Lehmann's bounds on two ¹Σ⁺ levels of FC¹³⁺ at R = 0.25 bohr

Two electrons move in the continuum around fixed nuclei: F and C are a distance R apart, where R = 0.25. In atomic units Ĥ = h₁ + h₂ + 1/r₁₂, with h = −∇²/2 − 9/r_F − 6/r_C. Energies omit the nuclear repulsion, 54/0.25 = 216. The point group is C∞v, of whose rotations about the z axis only multiples of 45° are used to sort the states. In the sector ¹Σ⁺ (totally symmetric), the levels are E₀ ≤ E₁ ≤ …, with each multiplet counted once. Enclose the lowest few together.

Energy bounds are rounded outwards (lower ones and ρ down, upper ones up), and certified gaps are rounded up. The height above E₀ and its percentage come from the printed bounds.

The states of h below −5.6 are counted by the eigenvalues above 1 of its Birman–Schwinger kernel. Expanding that in 1300 Sturmians, with a bound on the rest, shows that eigenvalue number 31 is at most 0.93, so there are only 30: 10×σ + 6×π + 3×δ + φ. Gaussian orbitals |i⟩ approximate those, and 3×σ + 2×π more allow for correlation. Bounds on their residuals prove h ≥ Σ eᵢ|i⟩⟨i| − 5.6(1 − P), where P projects on all 37. These are the main ones used below, with their radius about the centre of charge, their mean inverse distance from each kind of centre (which shows where they sit) and their e:

orbital | √⟨r²⟩ | ⟨1/r_F⟩ | ⟨1/r_C⟩ | e
1σ | 0.191 | 8.60 | 5.12 | −66.570
2σ | 0.302 | 4.66 | 5.96 | −35.962
3σ | 0.572 | 2.68 | 2.15 | −21.067
4σ | 0.80 | 1.82 | 2.05 | −14.144
5σ | 0.70 | 1.83 | 1.87 | −13.133
6σ | 1.2 | 1.32 | 1.15 | −10.253
7σ | 1.5 | 0.99 | 1.07 | −7.652

Without repulsion a configuration has its bare energy, the sum of its e. A state with an electron outside P is only known to lie above −66.570 − 5.6 = −72.170, a ceiling on every bound from these orbitals. Bazley's projection restores part of the repulsion: by Cauchy–Schwarz, 1/r₁₂ is at least the operator that is (Q r₁₂ Q)⁻¹ on a set Q of configurations and 0 elsewhere, so that replacement lowers every level.

Alone in Q, a configuration is lifted by 1/⟨r₁₂⟩, which is less than its true ⟨1/r₁₂⟩, while the others stay at their bare energies. The lowest few are:

sector | configuration | bare | ⟨r₁₂⟩ | bare + 1/⟨r₁₂⟩ | ⟨1/r₁₂⟩
¹Σ⁺ | (1σ)² | −66.570 − 66.570 = −133.140 | 0.2383 | −128.94 | 5.61
¹Σ⁺ | 1σ 2σ | −66.570 − 35.962 = −102.532 | 0.2913 | −99.10 | 4.79
¹Σ⁺ | 1σ 3σ | −66.570 − 21.067 = −87.637 | 0.5472 | −85.81 | 2.53
¹Σ⁺ | 1σ 4σ | −66.570 − 14.144 = −80.714 | 0.7724 | −79.42 | 1.78
¹Σ⁺ | 1σ 5σ | −66.570 − 13.133 = −79.703 | 0.6777 | −78.23 | 1.84
¹Σ⁺ | 1σ 6σ | −66.570 − 10.253 = −76.823 | 1.100 | −75.91 | 1.27
¹Σ⁺ | 1σ 7σ | −66.570 − 7.652 = −74.222 | 1.434 | −73.52 | 0.969

That projection supplies a ρ ≤ Eₙ. Take the lowest n Ritz functions ψ of K correlated Gaussians, with upper bounds λ and residuals r = (Ĥ − λ)ψ. If their matrix of (Ĥ − x)(Ĥ − ρ) has k negative eigenvalues, then at least k levels lie between x and ρ, so Eₙ₋ₖ > x. That is Lehmann's bound. Even with half its kinetic energy, h is certified to stay above −108. So with T the electrons' kinetic energy and any s > 0, Ĥ + c ≥ (T + s)/2 for c = 216 + s/2. Dividing the product by Ĥ + c gives a weighted bound, in which (ρ + c)μ takes the place of ‖r‖² when x is near λ, for a certified μ ≥ 2⟨r|(T + s)⁻¹|r⟩. For comparison, "one by one" estimates the gap from applying that to single functions from the top down, each taking as its ρ the better of the result for the level above and Bazley's bound on it.

¹Σ⁺ has 13·14/2 (σ⊗σ) + 8·9/2 (π⊗π) + 3·4/2 (δ⊗δ) + 1·2/2 (φ⊗φ) = 134 configurations. With Q made from the lowest orbitals:

orbitals | size of Q | E₀ ≥ | E₁ ≥ | E₂ ≥
1 | 1 | −128.944 | −102.532 | −87.637
2 | 3 | −128.812 | −99.026 | −87.637
4 | 4 | −128.784 | −99.024 | −87.637
5 | 7 | −128.679 | −99.019 | −85.717
7 | 16 | −128.654 | −98.876 | −85.704
13 | 22 | −128.643 | −98.867 | −85.701
18 | 47 | −128.606 | −98.819 | −85.613
30 | 83 | −128.591 | −98.817 | −85.587
33 | 101 | −128.521 | −98.483 | −85.567
37 | 134 | −128.104 | −98.269 | −85.316

Take n = 2, ρ = −85.32, s = 50 and c = 241. In brackets is each Ritz value's gap to its weighted lower bound, with both rounded outwards:

K | λ₀ | λ₁ | seconds
8 | −126.908 (5.782) | −96.681 (24.557) | 0.4
16 | −127.492 (1.371) | −97.613 (6.531) | 0.8
32 | −127.612 (0.268) | −97.826 (1.178) | 1.5
64 | −127.638 (0.032) | −97.864 (0.134) | 3.7
128 | −127.6410 (0.0024) | −97.868 (0.012) | 10
256 | −127.64121 (0.00026) | −97.8687 (0.0015) | 34

At K = 256, the certified gaps compare with the estimates from the matrix's diagonal alone:

level | ‖r‖²/(ρ − λ) | unweighted gap | μ(ρ + c)/(ρ − λ) | weighted gap | one by one
E₀ | 41.0/42.32121 ≈ 0.97 | 0.97 | 6.62×10⁻⁵·155.68/42.32121 ≈ 0.00024 | 0.00026 | 0.00032
E₁ | 40.5/12.5487 ≈ 3.2 | 3.3 | 0.000117·155.68/12.5487 ≈ 0.0015 | 0.0015 | 0.0015

level | leading configurations (uncertified) | best enclosure | height above E₀
E₀ | (1σ)² over 99% | [−127.64147, −127.64121] | —
E₁ | 1σ 2σ over 99% | [−97.8702, −97.8687] | [29.77101, 29.77277] (±0.0030%)